Spectral gap of a quantum graph with ten vertices and eleven wires

The wires are AB, EG of length 1; CH, EI, FJ of length 2; AD, CF, DF of length 3; AC, BD, BE of length 4. The Hamiltonian is −d²/dx², with ψ continuous and outgoing slopes that add up to zero at each vertex, so λ₁ = 0. Bound the gap λ₂. Does deleting a wire raise it or lower it?

Bounds are rounded outwards (lower ones down, upper ones up). Percentages and ratios come from the printed bounds.

Cutting BE, CH, EG, EI or FJ disconnects the graph, so rearrangement compares it only with an interval of the same length 29 (Nicaise): λ₂ ≥ π²/841 ≥ 0.0117.

From above, take ψ linear on each wire, with A = 0, B = 2, C = −5, D = −2, E = 11, F = −5, G = 11, H = −5, I = 12, J = −6.

wire | ℓ | ∫ψ′² | ∫ψ | ∫ψ²
AB | 1 | 4 | 1 | 4/3
AC | 4 | 25/4 | −10 | 100/3
AD | 3 | 4/3 | −3 | 4
BD | 4 | 4 | 0 | 16/3
BE | 4 | 81/4 | 26 | 196
CF | 3 | 0 | −15 | 75
CH | 2 | 0 | −10 | 50
DF | 3 | 3 | −21/2 | 39
EG | 1 | 0 | 11 | 121
EI | 2 | 1/2 | 23 | 794/3
FJ | 2 | 1/2 | −11 | 182/3
all | 29 | 239/6 | 3/2 | 2551/3

With its mean removed, λ₂ ≤ (239/6)/(2551/3 − (3/2)²/29) = 13862/295889 ≤ 0.04685.

On all such functions, ∫ψ′² − 0.045∫ψ² has the diagonal (1.463, 1.365, 0.9483, 0.7667, 1.645, 1.047, 0.985, 0.47, 0.47, 0.47) and the off-diagonals −1.0075 for ℓ = 1, −0.515 for ℓ = 2, −0.3558 for ℓ = 3 and −0.28 for ℓ = 4. Of its pivots 1.46, 0.671, 0.839, 0.213, 1.25, −0.285, 0.839, 0.604, 0.100, 0.033, one is negative, so these functions' gap exceeds 0.045. The rest of a general ψ vanishes at the vertices, adds its energy without a cross term, and costs at least π²/16. By Cauchy–Schwarz, 1/λ₂ ≤ 1/0.045 + 16/π², so λ₂ ≥ 0.04194. Dividing the wires into equal elements, the same two arguments give:

length | nodes | lower | upper | width/upper | time
1 | 28 | 0.04506 | 0.04528 | 0.49% | 3 ms
1/2 | 57 | 0.045095 | 0.045147 | 0.12% | 4 ms
1/4 | 115 | 0.045102 | 0.045116 | 0.031% | 10 ms
1/8 | 231 | 0.0451038 | 0.0451072 | 0.0075% | 60 ms

On a wire of length ℓ, a solution of energy k² is fixed by its end values, which allows an exact count. The number of levels below k² is Σ⌊kℓ/π⌋ plus the number of negative Gaussian pivots of the vertex matrix with diagonal Σ cot kℓ and off-diagonals −1/sin kℓ.

Here every kℓ is below π, so only the pivots count.

k | pivots, A to J | count
0.21237 | 6.87, 3.12, 3.91, 0.891, 5.58, −2.52, 3.14, 2.44, 0.419, 0.00046 | 1
0.21238 | 6.87, 3.12, 3.91, 0.890, 5.58, −2.53, 3.14, 2.44, 0.419, −0.00011 | 2

The count alone gives 0.0451010 ≤ λ₂ ≤ 0.0451053, and its lower bound is 3.9 times the first one. The elements' best lower bound is sharper, so in all 0.0451038 ≤ λ₂ ≤ 0.0451053.

Deleting a wire removes both a connection and some length. The same count is repeated for each wire that lies on a loop.

deleted | trial ψ at its vertices | new λ₂ ≥ | new λ₂ ≤ | change of midpoint
AC | 0, −5 | 0.031314 | 0.031315 | −31%
BD | 2, −2 | 0.039537 | 0.039539 | −12%
DF | −2, −5 | 0.030757 | 0.030758 | −32%
AB | 0, 2 | 0.025029 | 0.025030 | −45%
AD | 0, −2 | 0.043159 | 0.043160 | −4.3%
CF | −5, −5 | 0.049376 | 0.049377 | +9.5%

Among these, the largest rise is 9.5%, for CF, and the largest fall is 45%, for AB.